Ground-state bootstrap of a double well coupled to a harmonic mode

On the whole of ℝ², with ħ = 1, H = ½(p_x² + p_y²) + V and
  V = 0.5(x² − 1)² − 0.25x + 2y² + 0.25x²y².
Bound the ground energy E₀ on both sides.

Bounds, including derived ones, are rounded outwards (lower ones down, upper ones up). Widths and growth factors come from the printed numbers, and keep two significant digits.

Expanded, V = 0.5x⁴ + 0.25x²y² − x² + 2y² − 0.25x + 0.5. The ground state is invariant under y → −y. The partial derivatives of V are
  V_x = 2x³ + 0.5xy² − 2x − 0.25
  V_y = 0.5x²y + 4y
Stationarity, ⟨[H, O]⟩ = 0, gives
  O = xp_x: ⟨p_x²⟩ = 2⟨x⁴⟩ + 0.5⟨x²y²⟩ − 2⟨x²⟩ − 0.25⟨x⟩
  O = yp_y: ⟨p_y²⟩ = 0.5⟨x²y²⟩ + 4⟨y²⟩
  O = p_x: 2⟨x³⟩ + 0.5⟨xy²⟩ − 2⟨x⟩ − 0.25 = 0
So E₀ = ⟨ε⟩, with ε = 1.5x⁴ + 0.75x²y² − 2x² + 4y² − 0.375x + 0.5.

Every state has ⟨O†O⟩ ≥ 0, and the ground state also has ⟨O†[H, O]⟩ ≥ 0, as O cannot lower its energy. For O = ∂_x + W, with a polynomial W, these are ⟨P⟩ ≥ 0 and ⟨N⟩ ≥ 0, where
  P = xV_x + W² − W_x, N = ½V_xx − 2WV_x + 0.5|∇W|², and likewise in the other variables.

From below:
  O = ∂_x − 0.3 + 0.4x + 0.2x²: P₁ = 2.04x⁴ + 0.5x²y² + 0.16x³ − 1.96x² − 0.89x − 0.31
  O = ∂_y + 2y: P₂ = 0.5x²y² + 8y² − 2
  ε − 0.5P₁ − 0.5P₂ = 0.48x⁴ + 0.25x²y² − 0.08x³ − 1.02x² + 0.07x + 1.655
This equals 1.08 + 0.25x²y² + vᵀGv, where the positive pivots of G's Gaussian elimination show that it is a sum of squares:
  v = (x², x, 1), G = [0.48, −0.04, −0.52; −0.04, 0.02, 0.035; −0.52, 0.035, 0.575], pivots ≈ 0.48, 0.017, 0.0075
Hence E₀ ≥ 1.08.

From above:
  O = ∂_x + 2.2x: N₃ = −8.8x⁴ − 2.2x²y² + 11.8x² + 0.25y² + 1.1x + 1.42
  O = ∂_y + 2.1y: N₄ = −2.1x²y² + 0.25x² − 16.8y² + 4.205
  −ε − 0.176N₃ − 0.241N₄ − 0.061V_x = 0.0488x⁴ + 0.1433x²y² − 0.122x³ − 0.0305xy² − 0.13705x² + 0.0048y² + 0.3034x − 1.748075
This equals −2.04 + Σ vᵀGv:
  v = (x², x, 1), G = [0.0488, −0.061, −0.11; −0.061, 0.08295, 0.1517; −0.11, 0.1517, 0.291925], pivots ≈ 0.049, 0.0067, 0.014
  v = (xy, y), G = [0.1433, −0.01525; −0.01525, 0.0048], pivots ≈ 0.14, 0.0032
Hence E₀ ≤ 2.04.

Give weight 1 to x and y and weight 2 to each momentum. Both conditions, for all O up to a total weight, and stationarity, for products of two such O, form a semidefinite program in the moments. Its least and greatest ⟨H⟩ bound E₀, and its duals are checked exactly. The width between the bounds is relative to the zero-point energy, E₀ − min V ≈ 1.82.

constraints | free moments | lower | upper | width | seconds
⟨V⟩ with position moments only | 8 | −0.2574 | none | — | 0.03
weight 2, without ⟨O†[H, O]⟩ ≥ 0 | 7 | 1.11 | none | — | 0.04
weight 2 (8 operators) | 10 | 1.11 | 1.91 | 0.44 | 0.05
weight 3 (16 operators) | 20 | 1.545 | 1.68 | 0.074 | 0.09
weight 4 (30 operators) | 30 | 1.562337 | 1.5680 | 0.0031 | 0.2
weight 5 (50 operators) | 48 | 1.56238308 | 1.5623931 | 5.5×10⁻⁶ | 1
weight 6 (80 operators) | 65 | 1.56238383 | 1.56238384 | 5.5×10⁻⁹ | 4

Trial states give E₀ ≤ 1.56294 (Hartree product) and E₀ ≤ 1.56238384 (44 oscillator states a variable). The bootstrap's upper bound passes the first at weight 5.

With constraints left out at weight 4, each bound's distance from the opposite end of the best interval, [1.56238383, 1.56238384], grows by the factor in brackets:

restriction | lower | upper
no product of two momenta | 1.5611 (×27) | 1.578 (×2.8)
no O above weight 2 mixes variables | 1.5611 (×27) | 1.577 (×2.6)
⟨O†[H, O]⟩ ≥ 0 only to weight 3, stationarity kept | 1.5526 (×210) | 1.68 (×21)
⟨O†O⟩ only to weight 3 | 1.5549 (×160) | 1.646 (×15)
no O of weight 4 acts on y | 1.56204 (×7.3) | 1.599 (×6.5)

The same constraints bound other means. The further columns are uncertified.

mean of | certified at weight 4 | a loose optimum at weight 2, without ⟨O†[H, O]⟩ ≥ 0 | Hartree product state
x | [0.325, 0.340] | 0.053 | 0.33
x² | [0.6330, 0.6412] | 1.10 | 0.64
y² | [0.24088, 0.24100] | 0.25 | 0.24
x²y² | [0.1481, 0.1501] | 0.00071 | 0.15
x⁴ | [0.918, 0.933] | 1.22 | 0.92
p_x² | [0.561, 0.575] | 0.23 | 0.56

O = y − 0.02xy − 0.02x²y has zero mean, ⟨O[H, O]⟩ ≤ 0.4816 and ⟨O²⟩ ≥ 0.2319, so E₁ − E₀ ≤ 2.077 (diagonalization gives 0.883). The variance of y is at least 0.24, so the dipole sum rule makes its polarizability at least 4 × 0.24² ≥ 0.230. The harmonic approximation min V + ½Σω, with min V ≈ −0.257 and ω ≈ 2.14, 2.17, gives 1.898, which is provably too high.